Positive kernels for the spin-½ chain with Heisenberg couplings (2/3)^(r − 1) and short-range Heisenberg bonds

Each site n ∈ ℤ has a spin Sₙ of length ½ (ħ = 1), and

H = Σₙ Σᵣ J(r) Sₙ·Sₙ₊ᵣ + Σₙ [−1.5 Sₙ·Sₙ₊₁],

with J(r) = (2/3)^(r − 1) for every r ≥ 1. Bound the ground-state energy per site, e, with no cut-off on the range.

Bounds are rounded outwards (lower ones down, upper ones up), and each term of a lower bound, such as the self-energy, is rounded down. Gaps and percentages come from the printed numbers.

For a block of ℓ adjacent spins with total spin T, let Q(ℓ) = T² ≥ 0. Summed over positions, it holds each pair at distance r < ℓ with weight 2(ℓ − r), and each Sₙ² with weight ℓ. Since J = 1, 2/3, 4/9, 8/27, 16/81, 32/243, … is convex, the numbers a(ℓ) = [J(ℓ − 1) − 2J(ℓ) + J(ℓ + 1)]/2 are positive: a(4) = 2/81, a(5) = 4/243, a(6) = 8/729, a(7) = 16/2187, …. Per site, the sum of a(ℓ)Q(ℓ) over ℓ ≥ 4 is ½G(0) Sₙ² + Σᵣ G(r) Sₙ·Sₙ₊ᵣ, where G equals J for r ≥ 3 and continues inwards along a straight line, G(2) = 16/27, G(1) = 20/27 and G(0) = 8/9. G is called a positive kernel because this operator is nonnegative. Odd blocks have half-integer spin and Q ≥ 3/4, so it is even at least (3/4)[a(5) + a(7) + …] ≥ 0.0222.

Taking that operator out of H leaves J − G = 7/27 at r = 1 and 2/27 at r = 2, the short-range terms, and the self-energy −(4/9) Sₙ² = −1/3. Apart from that constant, this is the sum of the translates of

K = −(67/108) (S₁·S₂ + S₂·S₃) + (2/27) S₁·S₃,

and so at least K's lowest level per site. The sectors of K begin at −1/18 ≈ −0.056 for total spin ½ (2 multiplets) and −7/24 ≈ −0.2917 for 3/2 (1). So e ≥ −0.2917 − 0.3334 + 0.0222 = −0.6029.

A matrix-product state of bond dimension 24, with blocks of over 49 spins bounded piecewise by Cauchy–Schwarz, gives e ≤ −0.351. It has ⟨Q(4)⟩ = 2.40, ⟨Q(5)⟩ = 2.04, ⟨Q(6)⟩ = 1.79, ⟨Q(7)⟩ = 1.82 and ⟨Q(12)⟩ = 2.05. Its Σ a(ℓ)[⟨Q(ℓ)⟩ − min Q(ℓ)] over 4 ≤ ℓ ≤ 49 is 0.13, which is 52% of the gap from −0.351 down to −0.6029.

Using only blocks with ℓ ≥ 6 gives G(0), …, G(4) ≈ 0.5267, 0.4609, 0.3951, 0.3292, 0.2634, so J − G ≈ 0.5391, 0.2716, 0.1152, 0.0329. Sharing each remaining term unevenly among its copies on five spins gives

K = −0.2 S₁·S₂ − 0.28045 S₂·S₃ − 0.28045 S₃·S₄ − 0.2 S₄·S₅ + 0.12 S₁·S₃ + 0.0316 S₂·S₄ + 0.12 S₃·S₅ + 0.0576 S₁·S₄ + 0.0576 S₂·S₅ + 0.0329 S₁·S₅.

The sectors of K begin at −0.26165 for total spin ½, −0.220 for 3/2 and −0.1353 for 5/2. So e ≥ −0.2617 − 0.1976 (self-energy) + 0.0098 (odd blocks) − 0.0001 (rounding of the couplings) = −0.4496.

Below, couplings that fit in a cluster are bounded by minimizing over density matrices with equal left and right marginals. The longer ones are each set to their least value, −0.75 J(r), or absorbed in a kernel that equals J at those distances. It is the straight line, or an optimized one that may hold any squares of weighted sums of 25 adjacent spins and reweight the odd blocks. A gap is the distance to −0.351 as a fraction of |e| ≈ 0.351.

spins | ΣJ beyond the cluster | bond by bond | gap | straight line | gap | optimized | gap | its time
3 | 1.3 | −1.50001 | 327% | −0.6028 | 72% | −0.444 | 26% | 0.1 s
4 | 0.89 | −1.167 | 232% | −0.459 | 31% | −0.435 | 24% | 0.1 s
5 | 0.59 | −0.980 | 179% | −0.4491 | 28% | −0.430 | 23% | 0.1 s
6 | 0.40 | −0.805 | 129% | −0.4491 | 28% | −0.430 | 23% | 0.1 s
7 | 0.26 | −0.639 | 82% | −0.415 | 18% | −0.401 | 14% | 0.4 s
8 | 0.18 | −0.557 | 59% | −0.399 | 14% | −0.386 | 10% | 0.2 s
9 | 0.12 | −0.458 | 30% | −0.379 | 8.0% | −0.373 | 6.3% | 0.6 s
10 | 0.078 | −0.434 | 24% | −0.373 | 6.3% | −0.371 | 5.7% | 6 s

Altogether −0.371 ≤ e ≤ −0.351. The lower bound comes from the table's optimized entry for ten spins, by a separate certificate that is not printed. On ten spins the optimized kernel leaves a gap of 0.020, 4.2 times smaller than the 0.083 from bounding far bonds one by one. The kernels there, and the uncertified means of Sₙ·Sₙ₊ᵣ, are:

r | J | straight-line G | optimized G | mean with the optimized G | in the trial state
0 | – | 0.113 | 0.104 | – | –
1 | 1.0 | 0.104 | 0.098 | 0.130 | 0.131
2 | 0.67 | 0.095 | 0.092 | −0.189 | −0.176
3 | 0.44 | 0.087 | 0.086 | −0.395 | −0.341
4 | 0.30 | 0.078 | 0.078 | −0.169 | −0.164
5 | 0.20 | 0.069 | 0.069 | 0.109 | 0.049
6 | 0.13 | 0.061 | 0.061 | 0.240 | 0.141
7 | 0.088 | 0.052 | 0.052 | 0.144 | 0.092
8 | 0.059 | 0.043 | 0.042 | −0.122 | −0.012
9 | 0.039 | 0.035 | 0.034 | −0.391 | −0.081